Turning an unconverged T2′ solve into a rigorous bound: alane with its Al–H2, Al–H3 and Al–H4 bonds stretched to 3.15 Å, in 6-31G*

Alane (AlH₃, SMILES [AlH3]), with its Al–H2, Al–H3 and Al–H4 bonds stretched from 1.55 to 3.15 Å. Its nuclei are fixed at these points, in Å:
Al 0 0 0
H2 0 0 3.15
H3 2.728 0 −1.575
H4 −2.728 0 −1.575
We keep 6 electrons in 19 localized RHF/6-31G* orbitals, and freeze 10 core electrons. Filled in Hartree–Fock: 1 = s(Al), 2 = σ(H2–Al–H3), 3 = σ(H2–Al–H4). Empty: 4 = py(Al), 5 = s(Al) − s(H2) − s(H3) − s(H4), 6 = σ*(Al–H3), 7 = σ*(Al–H4). Outer (empty, and beyond the valence shells): 8–16 = s, px, py, pz, dxy, dyz, dz², dxz, dx²−y² on Al; 17 = s on H2; 18 = s on H3; 19 = s on H4.

H is the Hamiltonian in these orbitals, defined by its integrals rounded to doubles, and E₀ is its lowest singlet energy, in this finite basis and not the continuum. Energies are in millihartree, measured from the Hartree–Fock energy, rounded to −243.17398 hartree. Hartree–Fock means the solution that our iterations reach, which need not be the lowest. Bounds are proved, rounding errors included, and other numbers are only computed. The bounds are rounded outwards, and the windows between them come from the printed numbers. A solve can stop short of its optimum, usually by under 0.1 millihartree, so two solves of the same program can differ slightly.

A lower bound L comes from a semidefinite program that writes H − L as a sum of squares, plus terms that vanish at this electron number and spin. The P, Q and G conditions supply the squares O†O in which O is a sum of terms a_p a_q (P), of terms a†_p a†_q (Q), or of terms a†_p a_q and a constant (G). The T2′ condition supplies (C + u)†(C + u) + (C + v)(C + v)†, whose three-body parts cancel. Here C is a sum of cubic terms a†_p a_q a_r, and u and v are sums of single annihilators. We use the doublet part of T2′, in which C has spin ½ and is a sum of terms E_pq a_r, where E_pq = a†_p↑ a_q↑ + a†_p↓ a_q↓. The dual program minimizes the energy over one- and two-electron density matrices that give the vanishing terms a zero mean and no allowed square a negative one. No real state need have these relaxed density matrices.

An upper bound comes from a trial state, for which we try two or more choices of orbitals and starting point, suggested by a rough solve with T2′, and keep the most promising. Apart from the bound, we compute the state's second-order perturbation correction, from a random sample of its terms if there are too many to sum.

A selected-CI trial state of about 200,000 determinants in natural orbitals gives E₀ ≤ −252.7, and second-order perturbation theory would lower its energy by less than 0.01. P, Q and G give E₀ ≥ −268.1, so the window between the bounds is 15.4 wide.

An iterative solver never satisfies the identity exactly. Any coefficients prove some bound. Subtract the Q, G and T2′ squares and the vanishing terms from H, choosing the latter so that no one-electron part is left. What remains is a constant c plus a sum over pairs of electrons of one two-electron operator K, which in an exact certificate would be the Gram matrix of the P squares. Each pair contributes at least K's lowest eigenvalue λ for its spin. A singlet of N = 6 electrons has N(N + 2)/8 = 6 singlet pairs and 3N(N − 2)/8 = 9 triplet pairs. So E₀ ≥ c + 6 λ(singlet) + 9 λ(triplet). In the tables we round c and each λ down, and work out that bound from them.

We add T2′, and solve with an augmented Lagrangian method that works on the squares' coefficients directly. It penalizes the identity's squared error, its Lagrange multipliers are the density matrices, and each step is one quasi-Newton update. We stop after various numbers of steps. The energy of the density matrices is no bound, as they aren't yet feasible or optimal.
steps | energy of the density matrices | c | λ(singlet) | λ(triplet) | E₀ ≥
20 | −140.9 | −566.86 | −167 | −31.4 | −1851.5
45 | −214.9 | −359.37 | −73.7 | −10.8 | −898.8
75 | −248.0 | −268.72 | −12.9 | −2.50 | −368.7
115 | −256.2 | −255.17 | −1.39 | −0.525 | −268.3
165 | −253.7 | −255.17 | −1.85 | −0.333 | −269.3
225 | −254.7 | −254.20 | −0.545 | −0.283 | −260.1
380 | −254.6 | −253.96 | −0.505 | −0.269 | −259.5
620 | −254.3 | −254.13 | −0.450 | −0.157 | −258.3
860 | −254.3 | −254.35 | −0.317 | −0.0479 | −256.7

Look at step 75, where the eigenvalues cost about 6·12.9 + 9·2.50 = 99.9. That assumes that every pair sits in K's lowest eigenvector. Here are its three lowest for each spin, with their largest components on pairs of orbitals, and the number of pairs that the trial state has in each.
spin | eigenvalue | largest components | pairs in the trial state
singlet | −12.9 | 0.71 (5,5) − 0.30 (19,5) − 0.29 (18,5) | 0.21
singlet | −8.84 | 0.67 (7,5) − 0.26 (19,7) − 0.24 (17,7) | 0.15
singlet | −8.66 | 0.68 (6,5) − 0.24 (17,6) − 0.22 (18,6) | 0.15
triplet | −2.50 | 0.64 (7,5) − 0.49 (6,5) + 0.21 (19,7) | 0.13
triplet | −2.46 | 0.64 (6,5) + 0.50 (7,5) + 0.25 (17,6) | 0.13
triplet | −1.55 | 0.79 (7,6) + 0.23 (11,7) − 0.22 (9,6) | 0.044

One remedy bounds the remainder with P, Q and G in place of P alone. We hold that step's T2′ squares fixed, multiply their sum by a factor θ, and solve the cheaper program for the other squares. Taking θ below 1 leaves a share of H to absorb the error. For an exact certificate it would cost at most (1 − θ) times the gain of T2′ over P, Q and G.
θ | E₀ ≥ | window
1 | −277.6 | 24.9
0.99 | −274.7 | 22.0
0.97 | −270.8 | 18.1
0.9 | −265.1 | 12.4
0.8 | −262.3 | 9.6

Another remedy repairs the identity. From step 75 we stop optimizing the bound, and only minimize the identity's squared error over the coefficients of all the squares.
repair steps | c | λ(singlet) | λ(triplet) | E₀ ≥
2 | −266.04 | −5.85 | −1.13 | −311.4
5 | −260.05 | −1.60 | −0.450 | −273.7
10 | −258.51 | −0.538 | −0.101 | −262.7
20 | −258.70 | −0.0626 | −0.0109 | −259.2
40 | −258.67 | −0.0005 | −0.0002 | −258.7

Such a direct repair can cost the bound more than it needs to. A gradual one first goes on optimizing with the density matrices held fixed, while it raises the penalty on the error in three stages of 40 steps. Here are both, from each stop. From the 30th repair step on we check the bound now and then, until the error is negligible or we reach 300 steps, and give the best.
steps | E₀ ≥, after a direct repair | after a gradual one
20 | −486.7 | −258.7
45 | −322.1 | −257.8
75 | −258.7 | −255.6
115 | −255.3 | −255.0
165 | −254.9 | −254.7
225 | −254.6 | −254.5
380 | −254.4 | −254.4
620 | −254.4 | −254.4
860 | −254.3 | −254.3
A converged solve gives E₀ ≥ −254.4, a window of 1.7.